Lowest level of a hexomino with hard, free and attractive walls

· A B
C D ·
E F ·

In the union of these 6 unit squares, a particle has the energy ∫|∇ψ|² + ∮αψ², so that ∂ψ/∂n + αψ = 0 on the boundary. Here α = −0.5 along the bottom of B; α = 0 (free, or Neumann) along the right of DF and the top of AB; and α = ∞ (hard, ψ = 0) on every other wall. Bound the lowest eigenvalue λ, in the continuum, and decide its sign. Where is the coarse lower bound's slack?

Bounds are rounded outwards (lower ones down, upper ones up). Gaps come from the printed numbers.

Along a straight run of squares, the energy per unit probability is at least the lowest level of an interval with the same length and end coefficients.

direction | runs | length | α at the ends | level ≥
along x | AB | 2 | ∞, ∞ | 2.467
along x | CD, EF | 2 | 0, ∞ | 0.616
along y | ADF | 3 | 0, ∞ | 0.274
along y | B | 1 | −0.5, 0 | −0.596
along y | CE | 2 | ∞, ∞ | 2.467

No square's two runs are cheaper than D's, so slicing gives λ ≥ 0.89.

From above, try a piecewise bilinear ψ with these corner values:

 ·  0 12  0
 0  0 15  0
 0  9 13  ·
 0  0  0  ·

Summed over A to F, ∫|∇ψ|² = (1116 + 1116 + 324 + 736 + 324 + 766)/6 = 2191/3 and ∫ψ² = (2196 + 2196 + 324 + 3418 + 324 + 1468)/36 = 4963/18. The integral of ψ² is 75 where α = −0.5. So λ ≤ 12471/4963 ≤ 2.513.

Hersch's method gives each shared edge its own number p, and adds p∫ψ² over that edge to the energy on one side and −p∫ψ² on the other, which changes nothing in total. Each square then separates into intervals with these Robin coefficients at their ends (α at walls), and λ is at least the lowest square's level. The table gives each interval's two coefficients and its ground state, with rounded constants and coordinates measured within the square, and adds up the exact levels, each rounded down.

square | x ends: ground state | y ends: ground state | level ≥
A | (∞, 0): sin(πx/2) | (−0.5, 0): cosh(0.772(1−y)) | 2.467 − 0.596 = 1.871
B | (0, ∞): cos(πx/2) | (−0.5, 0): cosh(0.772(1−y)) | 2.467 − 0.596 = 1.871
C | (∞, −1.5): sinh(1.29x) | (0.6, ∞): sin(1.88(1−y)) | −1.659 + 3.533 = 1.874
D | (1.5, 0): cos(0.988(1−x)) | (0.5, 0.5): cos(0.960y − 0.48) | 0.976 + 0.921 = 1.897
E | (∞, −0.7): sin(0.921x) | (∞, −0.6): sin(1.05y) | 0.847 + 1.108 = 1.955
F | (0.7, 0): cos(0.751(1−x)) | (∞, −0.5): sin(1.17y) | 0.563 + 1.358 = 1.921

Hence λ ≥ 1.871, set by A and B. Subdividing tightens this. Each row below uses the optimal p on its grid for the lower bound, and Rayleigh–Ritz with piecewise biquadratic functions for the upper one. The best trial state's kinetic energy is 2.15. Graded parts grow as 1:3:5:… from both ends.

parts per side | numbers p | functions | lower | upper | gap/kinetic energy | time
1 | 6 | 21 | 1.890 | 2.028 | 6.4% | 7 ms
2 equal | 36 | 91 | 1.939 | 2.007 | 3.2% | 10 ms
4 graded | 168 | 375 | 1.976 | 2.000 | 1.1% | 30 ms
8 graded | 720 | 1519 | 1.9907 | 1.9979 | 0.33% | 70 ms
16 graded | 2976 | 6111 | 1.9956 | 1.9977 | 0.098% | 0.4 s

The attraction is too weak to pull λ below zero, which slicing is the first to prove.

With undivided squares, the best p makes all 6 levels equal, and their Lagrange multipliers act as probabilities. On the best trial state the 6 inequalities have a total slack of 1.9977 − 1.890 ≈ 0.11. The shares, uncertified, are:

square | multiplier | trial probability | slack
D | 35.9% | 35.9% | 76.3%
B | 22.7% | 22.9% | 1.2%
A | 22.6% | 22.5% | 9.3%
F | 11.9% | 12.9% | 1.4%
C | 4.2% | 3.5% | 10.8%
E | 2.7% | 2.3% | 1.0%